Temple's bound for an electron and 9 charges in a centred cube

Centre 1 (charge 2) is at the origin; centres 2–9 (charge −0.25) are 4 from the origin along (±1,±1,±1). They are held fixed. An electron in ℝ³, at distances r₁, …, r₉ from them, has H = −½Δ − 2/r₁ + 0.25/r₂ + … + 0.25/r₉ in atomic units. We enclose its ground energy E from a trial function's mean ⟨H⟩ and variance σ².

Bounds are rounded outwards (lower ones down, upper ones up), and gaps come from the printed numbers. Each basis's ⟨H⟩ and Eckart's numerator are rounded up, and ρ and Eckart's denominator down.

The point group Oh makes the sites within {2–9} equivalent. The distances, which the sums use unrounded, are
site | to 1 | to 2–9 | others' charge/distance, summed | ⟨H⟩ in its 1s orbital
1 | – | 4 (×8) | −0.500 | −1.50
2 | 4 | 4.62 (×3), 6.53 (×3), 8 | 0.192 | –

The ground state has no node, so the group leaves it unchanged, and all trial functions below are invariant too. If ρ is at most the next level of that symmetry, then ⟨(H−E)(H−ρ)⟩ ≥ 0, so E ≥ ⟨H⟩ − σ²/(ρ − ⟨H⟩) once ⟨H⟩ < ρ. Birman–Schwinger with N Sturmian shells on each of the 9 sites and a bounded tail certifies these floors under the first three such levels:
N | lowest | second | third | time
2 | −2.00 | −0.261 | −0.223 | 10 ms
4 | −1.95 | −0.109 | −0.0801 | 20 ms
6 | −1.75 | −0.0905 | −0.0409 | 20 ms
8 | −1.65 | −0.0884 | −0.0247 | 40 ms
12 | −1.57 | −0.0810 | −0.0119 | 0.2 s
20 | −1.521 | −0.06444 | −0.004548 | 4.3 s
So take ρ = −0.0645.

As a first trial function u, add up
2e^(−0.3r₁²) + 10e^(−1.5r₁²) + 9e^(−10r₁²).
With T = −½Δ and V = T − H, normalized u has ⟨T⟩ = 1.81, ⟨V⟩ = 3.28, ‖Tu‖² = 12.53, 2⟨Tu,Vu⟩ = 30.65 and ⟨V²⟩ = 23.93. So ⟨H⟩ is in [−1.48, −1.47] and σ² = ‖Hu‖² − ⟨H⟩² ≈ 12.53 − 30.65 + 23.93 − 2.16, from unrounded integrals, is at most 3.65, which gives E ≥ −1.48 − 3.65/1.4055 ≥ −4.08.

Now give each site Gaussians with exponents 0.08×2.5ʲ, j = 0–31 for s, 1–10 for p, 1–6 for d and 2–4 for f, and keep their combinations of that symmetry; the interval integrals take 7.9 s. Temple uses the Ritz vector, and Lehmann's bound is Temple's maximized over the basis, which grows in j or in angular momentum, whichever gives the smaller σ². The split is the percentage of σ² within 0.06 of a site, from 0.06 to 0.6, and beyond 0.6 (uncertified).
basis | size | ⟨H⟩ | σ² ≤ | split | Temple | Lehmann | its gap/(−E)
s, j≤3 | 8 | −1.286 | 3.84 | 36/55/9 | −4.43 | −1.88 | 40%
s, j≤6 | 14 | −1.493 | 3.11 | 86/14/<1 | −3.68 | −1.86 | 24%
s, j≤10 | 22 | −1.499 | 0.636 | 99/1/<1 | −1.95 | −1.71 | 14%
s, j≤15 | 32 | −1.4999 | 0.0667 | 100/<1/<1 | −1.547 | −1.541 | 2.7%
s, j≤20 | 42 | −1.49999 | 0.00684 | 99/<1/1 | −1.5048 | −1.5047 | 0.31%
s, j≤25 | 52 | −1.499997 | 0.000737 | 93/1/6 | −1.50052 | −1.50050 | 0.034%
s, j≤31 | 64 | −1.4999977 | 9.72×10⁻⁵ | 48/7/45 | −1.500066 | −1.500060 | 0.0042%
sp, j≤31 | 74 | −1.4999978 | 9.75×10⁻⁵ | 48/8/44 | −1.500066 | −1.500060 | 0.0041%
spd, j≤31 | 80 | −1.4999981 | 9.29×10⁻⁵ | 50/7/43 | −1.500063 | −1.500059 | 0.0041%
spdf, j≤31 | 86 | −1.4999981 | 9.26×10⁻⁵ | 50/7/43 | −1.500063 | −1.500059 | 0.0041%
In the last row Temple's bound is 9.26×10⁻⁵/1.44 ≈ 6.4×10⁻⁵ under ⟨H⟩, and beats the Sturmian floor −1.521.

Raising the top exponent from 74506 to 7.3×10⁶ divides σ² by 9.8 and lifts Temple's bound by 0.042, while the unrounded ⟨H⟩ moves by 3×10⁻⁸. A missing cusp costs variance in proportion to (charge × ψ)² at the site. The best ψ has |ψ| = 1.6 at {1} and |ψ| = 0.00044 at {2–9}, which, counting every site, predicts shares of 100% and <1%; within 0.06 of the sites, the row s, j≤15 has 100% and <1%. In the row s, j≤3, Lehmann's vector cuts Temple's error, measured from −1.4999981, 7.7-fold although only 17% of it is the wanted state; 81% is the last row's second Ritz state, at −0.0248.

Leaving out some of the 86 functions moves the two unrounded bounds as follows:
left out | ⟨H⟩ rises by | Lehmann falls by
j>10 | 3.2×10⁻⁵ | 0.21
exponents up to 0.2 | 0.00040 | 0.00016
p | 1.1×10⁻⁷ | 3.2×10⁻⁷
d | 1.7×10⁻⁷ | 9.6×10⁻⁷
f | 1.4×10⁻⁸ | 3.0×10⁻⁷
those on {1} | 1.1 | 0.48
those on {2–9} | 1.1×10⁻⁶ | 3.3×10⁻⁶

With ρ = −0.261 from N = 2, Temple's last gap would be 7.5×10⁻⁵ in place of 6.4×10⁻⁵. Lehmann's method with two levels under ρ = −0.00455 gives E ≥ −1.500056. Its floor for the second level of this symmetry, with the second Ritz value, puts that level in [−0.0466, −0.0247], which is [1.453, 1.476] above E. By Eckart's inequality, at most (⟨H⟩ − E)/(ρ − E) ≤ 5.8×10⁻⁵/1.43 ≤ 4.1×10⁻⁵ of the last Ritz vector's squared norm lies outside the true state. Altogether −1.500056 ≤ E ≤ −1.4999981.